Casimir inequalities for the spin-½ Heisenberg comb on a J₁–J₂ backbone

Each cell n ∈ ℤ has spins aₙ and bₙ of length ½ (ħ = 1), and

H = Σₙ [2 aₙ·aₙ₊₁ + aₙ·bₙ + 4 aₙ·aₙ₊₂].

Bound the ground-state energy per cell, e, in exact rationals by adding angular momenta.

Bounds and percentage ranges are rounded outwards (lower ends down, upper ends up), but a fraction's decimal after ≈ is rounded to the nearest. The gap and percentages come from the printed bounds.

Averaged over n, let x = ⟨aₙ·aₙ₊₁⟩, y = ⟨aₙ·bₙ⟩ and z = ⟨aₙ·aₙ₊₂⟩, so that e = 2x + y + 4z. A block here is two groups of spins, with one coupling inside each and one between them. The pairs in a group of total length A add up to [A(A + 1) − Σs(s + 1)]/2, and groups of lengths A ≥ B have a scalar product in [−B(A + 1), AB]. A block's lowest level is a linear inequality on the means, and a linear program combines these.

Single bonds give x ≥ −3/4, y ≥ −3/4 and z ≥ −3/4, so e ≥ −3/2 − 3/4 − 3 = −21/4 = −5.25.

Blocks of three spins:
- (a₁ + a₂ + a₃)² ≥ 3/4 (spin ½ or more) puts its three pairs' sum at or above (3/4 − 3×3/4)/2, so 2x + z ≥ −3/4 (the last optimum had −9/4).
- a₁·(b₁ + a₃) ≥ −½×(1 + 1), so y + z ≥ −1 (was −3/2).
- a₃·(a₁ + a₅) ≥ −½×(1 + 1), so z ≥ −1/2 (was −3/4).
Then e = (2x + z) + (y + z) + 2z ≥ −3/4 − 1 − 1 = −11/4 = −2.75. An optimal point is x = −1/8, y = −1/2, z = −1/2.

Blocks of four spins:
- a₃·(a₁ + b₃ + a₅) ≥ −½×(3/2 + 1), so y + 2z ≥ −5/4 (was −3/2).
Then e = (2x + z) + (y + 2z) + z ≥ −3/4 − 5/4 − 1/2 = −5/2 = −2.5. An optimal point is x = −1/8, y = −1/4, z = −1/2. Such blocks of five or six gain nothing in x, y and z alone.

Bring in the uncoupled p = ⟨aₙ·aₙ₊₃⟩ and q = ⟨aₙ·aₙ₊₄⟩, which must cancel in the end:
- With a₁ + a₂ + a₄ + a₅ of length 0, 1 or 2, 4 a₃·(a₁ + a₂ + a₄ + a₅) + a₁·a₂ + a₁·a₄ + a₁·a₅ + a₂·a₄ + a₂·a₅ + a₄·a₅ is at least 0 − 3/2 = −3/2, −4 − 1/2 = −9/2 or −6 + 3/2 = −9/2, so 10x + 9z + 2p + q ≥ −9/2.
- With a₁ + a₂ of length 0 or 1, −2 a₅·(a₁ + a₂) + a₁·a₂ is at least 0 − 3/4 = −3/4 or −1 + 1/4 = −3/4, so x − 2p − 2q ≥ −3/4.
- (a₁ + a₃ + a₅)² ≥ 3/4 (spin ½ or more) puts its three pairs' sum at or above (3/4 − 3×3/4)/2, so 2z + q ≥ −3/4.
Then e = (2/11)(10x + 9z + 2p + q) + (2/11)(x − 2p − 2q) + (y + 2z) + (2/11)(2z + q) ≥ −9/11 − 3/22 − 5/4 − 3/22 = −103/44 ≈ −2.3409. An optimal point is x = −19/132, y = −59/132, z = −53/132, p = 1/4, q = 7/132.

All two-group blocks of up to six among nine consecutive spins (ordered a₁, b₁, a₂, …), with 13 unknowns, give e ≥ −7/3 ≈ −2.3333 from 6 inequalities, a separate certificate that is not printed. The uncoupled p and q were picked with hindsight, by trying subsets of the means in this program's certificate.

From above, take products of blocks in which two groups at full length are coupled to their least total spin. The projection theorem gives the moments, and a bond between blocks has their product. Periods of 1, 2, 3 and 4 cells were searched.
- Single spins, repeated every four cells: point a₁, b₂, b₃, a₄ up and b₁, a₂, a₃, b₄ down. Then x = (−2×1/4 + 2×1/4)/4 = 0, y = −1/4 and z = −1/4, so e ≤ −5/4 = −1.25.
- Pairs, repeated every four cells: couple a₁ with a₃ to a singlet, so that ⟨a₁·a₃⟩ = −3/4; likewise a₂ with a₄; point b₁, b₂, b₃, b₄ up. Then x = 0, y = 0 and z = (−2×3/4 + 2×0)/4 = −3/8, so e ≤ −3/2 = −1.5.
- Up to five spins: nothing lower was found.

Numerically, locally translation-invariant density matrices on 10 spins certify e ≥ −2.157 (0.6 s for the best cluster tried), and a matrix-product state of bond dimension 32 certifies e ≤ −1.974 (2 s). The gap between the rational bounds −7/3 (from all two-group blocks) and −3/2 is 0.833, about 42% of |e| ≈ 1.974. By the numerical bounds, the rational lower bound's own error is 21 to 44% of that gap.

The matrix-product state has x = −0.027, y = −0.273, z = −0.412, p = 0.033 and q = 0.174 (uncertified). Its excess over −103/44, which includes its own error, is the sum of each inequality's slack times its multiplier:

inequality | slack | multiplier | product
10x + 9z + 2p + q ≥ −9/2 | 0.762 | 2/11 | 0.139
x − 2p − 2q ≥ −3/4 | 0.309 | 2/11 | 0.056
y + 2z ≥ −5/4 | 0.153 | 1 | 0.153
2z + q ≥ −3/4 | 0.100 | 2/11 | 0.018

These products, from the rounded means, add up to 0.366.

With coupling J on the z bonds, e = 2x + y + Jz. Keep to coupled pairs. Other blocks then matter too:
- a₁·(b₁ + a₂) ≥ −½×(1 + 1), so x + y ≥ −1.
- a₂·(a₁ + b₂ + a₃) ≥ −½×(3/2 + 1), so 2x + y ≥ −5/4.

J | optimal x, y, z | e ≥
0 to 3 | −1/4, −3/4, −1/4 | −5/4 − (1/4)J
3 to 8 | −1/8, −1/4, −1/2 | −1/2 − (1/2)J